A donor in a parabolic dot

The confinement has ω_x = 2, ω_y = 2 and ω_z = 0.5. In effective atomic units and without spin, H = ½p² + 2x² + 2y² + 0.125z² − 1/r. Enclose E, the lowest level with L_z = m = 0 and even parity under z → −z, in the 3D continuum.

Bounds, including intermediate ones, are rounded outwards (lower ones down, upper ones up). Gaps and percentages come from the printed numbers.

Expanded, H = H₀ − 1/r with H₀ = ½p² + 2ρ² + 0.125z², where ρ² = x² + y². Its transverse frequency is 2. Its spectrum in the sector starts at E₀ = 2 + 0.5·0.5 = 2.25.

Dropping the harmonic terms leaves the Coulomb level n = 1, so E ≥ −1/2. Giving 0.27p² to the attraction puts its level n = 1 at −0.5/0.54. Then H₀ − 0.27p² starts at 2.25·√0.46 ≥ 1.526. Together, E ≥ 0.600. From above, the trial function e^(−λr) with nℓ = 1s has ⟨H⟩ = 0.5λ² − λ + 4.125/λ², and λ = 2 gives E ≤ 1.032.

To prove E ≥ ε, show that H − ε has no negative eigenvalue. For a share t of the kinetic energy, write H − ε = [t(p² + λ²)/2 − 1/r] + W. The bracket is diagonal in the Sturmians, which are Coulomb functions with the common exponent λ and ⟨1/r⟩ = 1. Its entries are tλn − 1, with n = radial nodes + ℓ + 1, so only the first few are negative. If W ≥ 0, then W ≥ WP(PWP)⁻¹PW for any projector P (Aronszajn), and with P on a few Sturmians that leaves a finite matrix. For one function φ, with w = ⟨s, Wφ⟩ on each Sturmian s, the determinant changes sign, so that one negative eigenvalue is lifted, if ⟨φ, Wφ⟩ + Σw²/(tλn − 1) < 0. Sturmians left out of a table have w = 0.

Take t = 0.346, λ = 2.5 and ε = 0.731. Then H₀ − 0.173p² starts at 2.25·√0.654 ≥ 1.8195. That is at least ε + tλ²/2 = 1.81225, so W ≥ 0. For the single Sturmian φ with nℓ = 1s,
  Wφ = [1.635/r − 3.856 + 2ρ² + 0.125z²]φ.
The table has each operator's element between s and φ at λ = 1. By scaling, w is their sum with the weights −3.856/2.5 = −1.5424, 2/2.5³ = 0.128 and 0.125/2.5³ = 0.008, plus 1.635 for s = φ.
s (nℓ) | overlap | ρ² | z² | w | tλn − 1 | w²/(tλn − 1)
1s | 1 | 2 | 1 | 0.3566 | −0.135 | −0.9420
2s | −√2/2 | −3√2 | −3√2/2 | 0.5306 | 0.73 | 0.3857
3s | 0 | 2√3 | √3 | 0.4573 | 1.595 | 0.1311
3d | 0 | −√6 | √6 | −0.2939 | 1.595 | 0.05415
4s | 0 | −1 | −1/2 | −0.1320 | 2.46 | 0.007083
4d | 0 | 1 | −1 | 0.1200 | 2.46 | 0.005854
The last column and ⟨φ, Wφ⟩ = 0.3566 add up to −0.0015 < 0. That lifts the bracket's only negative entry, so E ≥ 0.731.

A mixture φ = Σ c·s does better, at t = 0.34, λ = 2.5 and ε = 0.75. Then H₀ − 0.17p² starts at 2.25·√0.66 ≥ 1.8279. That covers ε + tλ²/2 = 1.8125. With ⟨X⟩ for ⟨s, Xφ⟩ at λ = 2.5,
  w = ⟨s, Wφ⟩ = 1.65·n·c − 3.875⟨1⟩ + 2⟨ρ²⟩ + 0.125⟨z²⟩.
s (nℓ) | c | ⟨1⟩ | ⟨ρ²⟩ | ⟨z²⟩ | w | tλn − 1 | w²/(tλn − 1)
1s | 15 | 6.5657 | 2.2414 | 1.1207 | 3.931 | −0.15 | −103.0
2s | −2 | −5.353 | −4.611 | −2.305 | 4.633 | 0.7 | 30.66
3s | −1 | −0.2202 | 2.890 | 1.445 | 1.864 | 1.55 | 2.242
3d | 0 | 0 | −2.555 | 2.555 | −4.791 | 1.55 | 14.81
4s | 0 | 0.6928 | 0.8472 | 0.4236 | −0.9373 | 2.4 | 0.37
4d | 0 | 0 | 0.3833 | −0.3833 | 0.7187 | 2.4 | 0.22
5s | 0 | 0 | −1.578 | −0.7891 | −3.255 | 3.25 | 3.260
5d | 0 | 0 | 0.9056 | −0.9056 | 1.698 | 3.25 | 0.8871
6s | 0 | 0 | 0.4525 | 0.2263 | 0.9333 | 4.1 | 0.21
6d | 0 | 0 | −0.33866 | 0.33866 | −0.6350 | 4.1 | 0.098
Here Σ cw = 47.84 and the last column sums to −50.24. Their total is negative, so E ≥ 0.75.

Now P takes all Sturmians with n ≤ N. The upper bound is Rayleigh–Ritz's in the same shells, with its own λ, and both are checked in interval arithmetic.
N | functions | λ | t | lower | upper | gap/binding | seconds, given λ
1 | 1 | 2.4 | 0.366 | 0.735 | 1.04 | 0.21 | 0.01
2 | 2 | 3.5 | 0.205 | 0.746 | 0.89 | 0.097 | 0.01
3 | 4 | 2.6 | 0.322 | 0.7634 | 0.793 | 0.020 | 0.01
5 | 9 | 3 | 0.2593 | 0.7689 | 0.7726 | 0.0025 | 0.01
7 | 16 | 3 | 0.2592 | 0.77008 | 0.77043 | 2.4e-4 | 0.02
10 | 30 | 4 | 0.1612 | 0.770254 | 0.7702741 | 1.4e-5 | 0.02
14 | 56 | 5 | 0.1083 | 0.77026794 | 0.77026835 | 2.8e-7 | 0.03
The binding energy obeys 1.47973165 ≤ E₀ − E ≤ 1.47973206, and relative gaps use its lower end. The earlier lower bounds fall short of the best upper one by 86% (free atom), 12% (shared kinetic energy), 2.7% (one-function projection) and 1.4% (mixture).

Keeping only the lowest angular momenta, at N = 10 and the same λ, with t searched afresh:
max ℓ | its weight in ψ at N = 14 (uncertified) | lower | upper
0 | 0.97051 | 0.759 | 0.852
2 | 0.02815 | 0.76971 | 0.7767
4 | 0.00126 | 0.770192 | 0.77082
6 | 7.2e-5 | 0.770243 | 0.770318

The best Ritz function's moments (uncertified), with the first trial's in brackets, are ⟨1/r⟩ ≈ 1.76 (2.00), ⟨ρ²⟩ ≈ 0.389 (0.500) and ⟨z²⟩ ≈ 0.374 (0.250).

Other levels, bounded the same way:
sector | level | lower | upper | level − E ≥ | ≤
m = 0, odd in z | 1 | 2.0297 | 2.0298 | 1.2594 | 1.2596
m = 1, even in z | 1 | 3.3005 | 3.3006 | 2.5302 | 2.5304
m = 1, odd in z | 1 | 4.1344 | 4.1345 | 3.3641 | 3.3643

Varying a factor on the confining frequencies:
factor | E₀ | binding at least | at most
0.3 | 0.675 | 0.9427 | 0.9428
0.7 | 1.575 | 1.2838 | 1.2839
1 | 2.25 | 1.4797 | 1.4798
1.4 | 3.15 | 1.7004 | 1.7006